The zero-point energy of springs on an infinite decorated chain of three sites per cell

Each site has a position x and a momentum p = −i∂/∂x. H is the sum of h over all shifts of the site numbers by multiples of 3. Enclose the ground-state energy per cell, e₀, for
  (a) 2h = p₁² + p₂² + p₃² + 3x₁² + 3x₂² + 3x₃² + (x₁ − x₂)² + (x₁ − x₃)² + (x₂ − x₄)² + (x₃ − x₄)² + (x₃ − x₅)²
  (b) 2h = p₁² + p₂² + p₃² + 3x₁² + 2x₂² + 4x₃² + 3(x₁ − x₂)² + (x₁ − x₃)² + (x₂ − x₄)² + (x₃ − x₄)² + 3(x₃ − x₅)²
  (c) 2h = p₁² + p₂² + p₃² + x₁² + 4x₂² + 3x₃² + 2(x₁ − x₂)² + (x₁ − x₃)² + 2(x₂ − x₄)² + 2(x₃ − x₄)² + (x₃ − x₅)²

Bounds are rounded outwards (lower ones down, upper ones up), and the rounded matrix W has its diagonal lowered where the proof needs it. Percentages come from the rounded numbers as printed.

(a) The potential is xᵀKx/2, with K = {K₁₁ = 7, K₁₂ = −1, K₁₃ = −1, K₂₂ = 6, K₂₄ = −1, K₃₃ = 6, K₃₄ = −1, K₃₅ = −1}, symmetric and periodic, with traces taken per cell. Dropping the springs gives e₀ ≥ 3√3/2 ≥ 2.5980, and a product of Gaussians gives e₀ ≤ ½Σ√Kᵢᵢ = √6 + √7/2 ≤ 3.7724. The exact answer is ½ tr √K, so let W be a rounded, symmetric √K. With A = ∇ + Wx and R = K − W², 2H = A†·A + ΣWᵢᵢ + xᵀRx. If R is diagonally dominant then R ⪰ 0, and ½ tr W is a lower bound. The energy of the state exp(−xᵀWx/2) exceeds that by ¼ tr(RW⁻¹), which is at most (tr R)/(4w) if W ⪰ w > 0.

Take W = {W₁₁ = 2.5, W₁₂ = −0.2, W₁₃ = −0.2, W₂₂ = 2.3, W₂₄ = −0.2, W₃₃ = 2.3, W₃₄ = −0.2, W₃₅ = −0.2}.
Then R = {R₁₁ = 0.59, R₁₂ = −0.08, R₁₃ = −0.04, R₁₄ = −0.08, R₁₅ = −0.04, R₂₂ = 0.59, R₂₃ = −0.08, R₂₄ = −0.04, R₂₅ = −0.04, R₂₆ = −0.04, R₃₃ = 0.59, R₃₄ = −0.08, R₃₅ = −0.12, R₃₆ = −0.04, R₃₇ = −0.04}, whose diagonal dominates by 0.11, 0.11, 0.11. So e₀ ≥ 3.55. Gershgorin's discs give w = 1.7, and e₀ ≤ 3.55 + 1.77/(4·1.7) = 2591/680 ≤ 3.8103, which does not improve on the earlier upper bound.

Hence 3.55 ≤ e₀ ≤ 3.7724, a gap of 19% of the upper bound on what the springs add (3.7724 − 2.598 = 1.1744). Numerically (uncertified) e₀ ≈ 3.7292, so the lower bound has 81% of the slack.

(b) Now K = {K₁₁ = 9, K₁₂ = −3, K₁₃ = −1, K₂₂ = 9, K₂₄ = −1, K₃₃ = 9, K₃₄ = −1, K₃₅ = −3}. Without springs, e₀ ≥ 1 + √2/2 + √3/2 ≥ 2.5731, and a product of Gaussians gives e₀ ≤ ½Σ√Kᵢᵢ = 9/2 = 4.5.

Take W = {W₁₁ = 2.7, W₁₂ = −0.5, W₁₃ = −0.2, W₂₂ = 2.6, W₂₄ = −0.2, W₃₃ = 2.7, W₃₄ = −0.2, W₃₅ = −0.5}.
Then R = {R₁₁ = 1.34, R₁₂ = −0.45, R₁₃ = 0.08, R₁₄ = −0.14, R₁₅ = −0.1, R₂₂ = 1.7, R₂₃ = −0.14, R₂₄ = 0.06, R₂₅ = −0.1, R₂₆ = −0.04, R₃₃ = 1.38, R₃₄ = −0.17, R₃₅ = −0.45, R₃₆ = −0.04, R₃₇ = −0.1}, whose diagonal dominates by 0.1, 0.26, 0.32. So e₀ ≥ 4. Gershgorin's discs give w = 1.4, and e₀ ≤ 4 + 4.42/(4·1.4) = 1341/280 ≤ 4.7893, which does not improve on the earlier upper bound.

Take W = {W₁₁ = 2.9, W₁₂ = −0.54, W₁₃ = −0.18, W₁₄ = −0.02, W₁₅ = −0.02, W₂₂ = 2.86, W₂₃ = −0.02, W₂₄ = −0.18, W₂₅ = −0.02, W₃₃ = 2.88, W₃₄ = −0.22, W₃₅ = −0.54, W₃₆ = −0.02, W₃₇ = −0.02}.
Then R = {R₁₁ = 0.1836, R₁₂ = −0.02, R₁₃ = 0.01, R₁₄ = −0.036, R₁₅ = −0.0036, R₁₆ = −0.0076, R₁₇ = −0.0076, R₁₈ = −0.0008, R₂₂ = 0.2032, R₂₃ = −0.0436, R₂₅ = −0.0044, R₂₆ = −0.0332, R₂₇ = −0.0076, R₂₈ = −0.004, R₃₃ = 0.3316, R₃₄ = −0.0316, R₃₅ = −0.0272, R₃₆ = 0.0604, R₃₇ = 0.0096, R₃₈ = −0.0368, R₃₉ = −0.004, R₃,₁₀ = −0.0008, R₃,₁₁ = −0.0004}, whose diagonal dominates by 0.0048, 0.0132, 0.002. So e₀ ≥ 4.32. Gershgorin's discs give w = 1.52, and e₀ ≤ 4.32 + 0.7184/(4·1.52) = 3373/760 ≤ 4.4382.

Hence 4.32 ≤ e₀ ≤ 4.4382, a gap of 6.3% of the upper bound on what the springs add (4.4382 − 2.5731 = 1.8651). Numerically e₀ ≈ 4.3832, so the lower bound has 53% of the slack.

(c) Now K = {K₁₁ = 8, K₁₂ = −2, K₁₃ = −1, K₂₂ = 9, K₂₄ = −2, K₃₃ = 7, K₃₄ = −2, K₃₅ = −1}. Without springs, e₀ ≥ 3/2 + √3/2 ≥ 2.3660, and a product of Gaussians gives e₀ ≤ ½Σ√Kᵢᵢ = 3/2 + √2 + √7/2 ≤ 4.2371.

Take W = {W₁₁ = 2.5, W₁₂ = −0.4, W₁₃ = −0.2, W₂₂ = 2.7, W₂₄ = −0.4, W₃₃ = 2.4, W₃₄ = −0.4, W₃₅ = −0.2}.
Then R = {R₁₁ = 1.23, R₁₃ = −0.02, R₁₄ = −0.24, R₁₅ = −0.04, R₂₂ = 1.35, R₂₃ = −0.24, R₂₄ = 0.08, R₂₅ = −0.16, R₂₆ = −0.08, R₃₃ = 1, R₃₄ = −0.12, R₃₅ = −0.14, R₃₆ = −0.08, R₃₇ = −0.08}, whose diagonal dominates by 0.41, 0.45, 0.16. So e₀ ≥ 3.8. Gershgorin's discs give w = 1.1, and e₀ ≤ 3.8 + 3.58/(4·1.1) = 203/44 ≤ 4.6137, which does not improve on the earlier upper bound.

Take W = {W₁₁ = 2.55, W₁₂ = −0.35, W₁₃ = −0.2, W₁₄ = −0.05, W₂₂ = 2.75, W₂₃ = −0.05, W₂₄ = −0.35, W₂₅ = −0.05, W₃₃ = 2.45, W₃₄ = −0.4, W₃₅ = −0.2}.
Then R = {R₁₁ = 1.0475, R₁₂ = −0.27, R₁₃ = −0.0375, R₁₄ = 0.0525, R₁₅ = −0.075, R₁₆ = −0.01, R₁₇ = −0.0025, R₂₂ = 1.145, R₂₃ = 0.04, R₂₄ = −0.2, R₂₅ = 0.1425, R₂₆ = −0.0725, R₂₇ = −0.035, R₂₈ = −0.0025, R₃₃ = 0.755, R₃₄ = −0.0975, R₃₅ = −0.1025, R₃₆ = −0.09, R₃₇ = −0.09, R₃₈ = −0.01}, whose diagonal dominates by 0.1225, 0.05, 0.115. So e₀ ≥ 3.875. Gershgorin's discs give w = 1.15, and e₀ ≤ 3.875 + 2.9475/(4·1.15) = 8309/1840 ≤ 4.5158, which does not improve on the earlier upper bound.

Hence 3.875 ≤ e₀ ≤ 4.2371, a gap of 19% of the upper bound on what the springs add (4.2371 − 2.366 = 1.8711). Numerically e₀ ≈ 4.1461, so the lower bound has 75% of the slack.